A moment hierarchy for spins 1 on a 23-site fragment of the simple cubic lattice

All 23 sites have spin s = 1. H = Σ J Sᵢ·Sⱼ over 42 bonds:
J = 1 on 1–3, 1–9, 2–3, 2–5, 2–11, 3–4, 3–6, 3–12, 4–7, 4–13, 5–6, 5–14, 6–7, 6–15, 7–16, 8–9, 8–11, 8–17, 9–10, 9–12, 9–18, 10–13, 10–19, 11–12, 11–14, 11–20, 12–13, 12–15, 12–21, 13–16, 13–22, 14–15, 15–16, 15–23, 17–18, 17–20, 18–19, 18–21, 19–22, 20–21, 21–22, 21–23
It has 9.4×10¹⁰ states and 8 site symmetries. Enclose its ground-state energy E₀.

Bounds are rounded outwards (lower ones down, upper ones up). Gaps and percentages come from the printed bounds.

Luttinger–Tisza. As a matrix, J + diag(μ) ⪰ 0 for μ = 2 on {1,23}, 3 on {2,4,5,7,8,10,14,16,17,19,20,22}, 5 on {3,9,11,13,15,21}, 4 on {6,18} and 6 on {12}. Then H + ½Σ μSᵢ² is a sum of squares, and E₀ ≥ −½Σ μ s(s+1) = −½(2×2×2 + 12×3×2 + 6×5×2 + 2×4×2 + 6×2) ≥ −84.000. With s² instead, unentangled states have ⟨H⟩ ≥ −42.000.

Or split H into solvable pieces and their symmetry images, and add up the minima. S(A) sums the spins on the sites A:
  S₃·S(1,2,4,6,12) ≥ −1×(5 + 1) = −6; likewise S₉·S(1,8,10,12,18), S₁₅·S(6,12,14,16,23) and S₂₁·S(12,18,20,22,23)
  S₁₁·S(2,8,12,14,20) ≥ −1×(5 + 1) = −6; likewise S₁₃·S(4,10,12,16,22)
  S₅·S(2,6,14) ≥ −1×(3 + 1) = −4; likewise S₇·S(4,6,16), S₁₇·S(8,18,20) and S₁₉·S(10,18,22)
So E₀ ≥ −4×6 − 2×6 − 4×4 = −52. Luttinger–Tisza's optimum would make S₃·S(1,2,4,6,12) ≈ −10.0, below its minimum.

Matrix-product states of spin 3 keeping 10, 30, 100 and 300 multiplets (28 s) certify E₀ ≤ −48.636, −49.445, −49.600 and −49.610. From below, minimize ⟨H⟩ over moments that obey ⟨O†O⟩ ≥ 0 for O in a growing span of operators, and two commutator conditions that any ground state meets. Quadratics are Sᵢ·Sⱼ, Sᵢ×Sⱼ and the symmetric traceless tensors SᵢᵃSⱼᵇ (also with i = j). Gaps are relative to the best trial energy, −49.610:
  the identity and the 23 spins, which is Luttinger–Tisza with the best μ (51 moments, <0.1 s): E₀ ≥ −84.000, gap 69%
  + quadratics on the 42 bonds (575 moments, 0.4 s): E₀ ≥ −51.438, gap 3.7%
  + ⟨[H, Sᵢ·Sⱼ×Sₖ]⟩ = 0 on connected sites, where it needs no new moments (575 moments, 0.3 s): no equation qualifies yet, so no gain
  + ⟨[O†, [H, O]]⟩ ≥ 0 on bonds (622 moments, 0.8 s): no gain at this precision
So −2.2365 ≤ E₀/23 ≤ −2.1569. Entanglement gains at least −42 + 49.61 = 7.61, and the enclosure's width, 1.828, is 24% of that.

The quadratics gain 32.562 in reaching −51.438. That bound falls to −55.553 (13% of the gain lost) without Sᵢ·Sⱼ, falls to −71.357 (61% of the gain lost) without Sᵢ×Sⱼ and barely changes without the tensors.

Uncertified mean ⟨Sᵢ·Sⱼ⟩ in the last relaxation (trial state in brackets), for 64 of the 253 pairs:
  distance 1: −1.296 (−1.217) on 4 pairs like 1–3, −1.200 (−1.157) on 8 pairs like 2–3, −1.336 (−1.301) on 8 pairs like 2–5, −1.205 (−1.159) on 8 pairs like 2–11, −1.160 (−1.125) on 4 pairs like 3–6, −1.118 (−1.082) on 4 pairs like 3–12, −1.241 (−1.204) on 4 pairs like 5–6
  distance 2: 1.121 (0.906) on 8 pairs like 1–2
  distance 3: −0.984 (−0.863) on 8 pairs like 1–5
  distance 4: 1.097 (0.864) on 8 pairs like 1–14
The pieces' gap of 4.8% arises as the trial state's unrounded correlations give S₃·S(1,2,4,6,12) ≈ −5.74 against −6, S₁₁·S(2,8,12,14,20) ≈ −5.72 against −6 and S₅·S(2,6,14) ≈ −3.81 against −4.

With ⟨H⟩ at most the trial energy, quadratics and commutators certify that in any ground state ⟨Sᵢ·Sⱼ⟩, averaged over the 4 pairs like 3–12, is in [−1.299, −0.632], out of [−2, 1]. Likewise 3.5 ≤ S(S+1) ≤ 69.8, so the total spin is between 2 and 7. As no loop is frustrated, Lieb–Mattis does better, and gives exactly 3.